Certified correlations of the spin-(1, ½, ½, 1) Heisenberg chain of linked squares

Each cell n ∈ ℤ has spins aₙ, bₙ, cₙ and dₙ of lengths 1, ½, ½ and 1 (ħ = 1), and

H = Σₙ [aₙ·bₙ + aₙ·cₙ + bₙ·dₙ + cₙ·dₙ + 0.75 dₙ·aₙ₊₁].

Bound the mean of O = dₙ·aₙ₊₁, averaged over n, in every ground state, and then other correlations.

Bounds are rounded outwards (lower ones down, upper ones up). Widths come from the printed bounds.

The spectrum of O runs from −2 to 1. A matrix-product state of bond dimension χ = 48 has energy at most U = −3.8616 per cell. A ground state of H is a trial state for H + tΣₙO, so if that operator's energy is at least L(t), then t⟨O⟩ ≥ L(t) − U.

For t = 1, that operator is the sum of the translates of

K = a₂·b₂ + a₂·c₂ + b₂·d₂ + c₂·d₂ + 0.875 d₁·a₂ + 0.875 d₂·a₃.

The lowest sectors of K begin at −4.965 for total spin 0, −5.436 for 1 and −4.160 for 2. So ⟨O⟩ ≥ (−5.436 + 3.8616)/1 ≥ −1.575.

For t = −0.5, take

K = a₂·b₂ + a₂·c₂ + b₂·d₂ + c₂·d₂ + 0.125 d₁·a₂ + 0.125 d₂·a₃.

The lowest sectors of K begin at −3.216 for total spin 0, −3.29705 for 1 and −3.103 for 2. So ⟨O⟩ ≤ (−3.298 + 3.8616)/(−0.5) ≤ −1.127.

Averaged over translations, any state's density matrix on the consecutive sites b₁, c₁, d₁, a₂, b₂, c₂, d₂, a₃, b₃ (written b₁…b₃) has equal marginals on its first and last five spins. Minimizing the energy over all such matrices, at round values of t picked with hindsight from the optimization below, gives:

t | L(t) | ⟨O⟩
−1 | −3.162 | ≤ −0.699
−0.5 | −3.286 | ≤ −1.151
−0.2 | −3.6638 | ≤ −0.989
0.5 | −4.637 | ≥ −1.551
1 | −5.389 | ≥ −1.528
2 | −7.002 | ≥ −1.571

With t optimized for each side, and shown rounded, the interval closes as follows. Each row rests on separate certificates, which are not printed. Widths are fractions of the operator's spectral range.

best cluster tried of each length, by L(0) | L(0) | best t (lower, upper) | ⟨O⟩ | width | time
a₁…a₂ | −4.214 | 5.0, −0.75 | −1.970 to −1.148 | 27% | 0.1 s
d₁…a₃ | −3.957 | 1.097, −0.706 | −1.574 to −1.149 | 14% | 0.3 s
c₁…a₃ | −3.957 | 1.09, −0.706 | −1.574 to −1.149 | 14% | 0.5 s
a₁…d₂ | −3.957 | 1.087, −0.706 | −1.573 to −1.149 | 14% | 0.8 s
b₁…b₃ | −3.931 | 0.88, −0.61 | −1.526 to −1.157 | 12% | 3 s

Without any U, b₁…b₃ allows −2 to 1; with U = −2.74999 (χ = 1), −1.916 to 0.334; with U = −3.494 (χ = 2), −1.742 to −0.658; with U = −3.784 (χ = 4), −1.596 to −1.045.

The same method bounds other means. The last two columns, from the density matrix that gives L(0) and from the trial state, are uncertified.

operator | spectral range | proved on b₁…b₃ | width | at L(0) | trial state
aₙ·bₙ | 1.5 | −0.874 to −0.545 | 22% | −0.729 | −0.714
dₙ·aₙ₊₁ | 3 | −1.526 to −1.157 | 12% | −1.359 | −1.338
bₙ·cₙ | 1 | 0.221 to 0.25 | 2.9% | 0.250 | 0.250
(dₙ·aₙ₊₁)² | 3 | 1.979 to 2.727 | 25% | 2.354 | 2.255
cₙ·aₙ₊₁ | 1.5 | 0.263 to 0.488 | 15% | 0.412 | 0.363
aₙ·dₙ | 3 | 0.653 to 0.996 | 11% | 0.891 | 0.801
cₙ·bₙ₊₁ | 1 | −0.296 to −0.052 | 24% | −0.171 | −0.130
aₙ·aₙ₊₁ | 3 | −1.212 to −0.419 | 26% | −0.854 | −0.610
aₙ·bₙ₊₁ | 1.5 | 0.085 to 0.454 | 25% | 0.337 | 0.208

These averages over n have consequences. The spins aₙ and bₙ are entangled for at least some n, as −0.545 < −0.5, the limit for separable states. The spins dₙ and aₙ₊₁ are entangled for at least some n, as −1.157 < −1.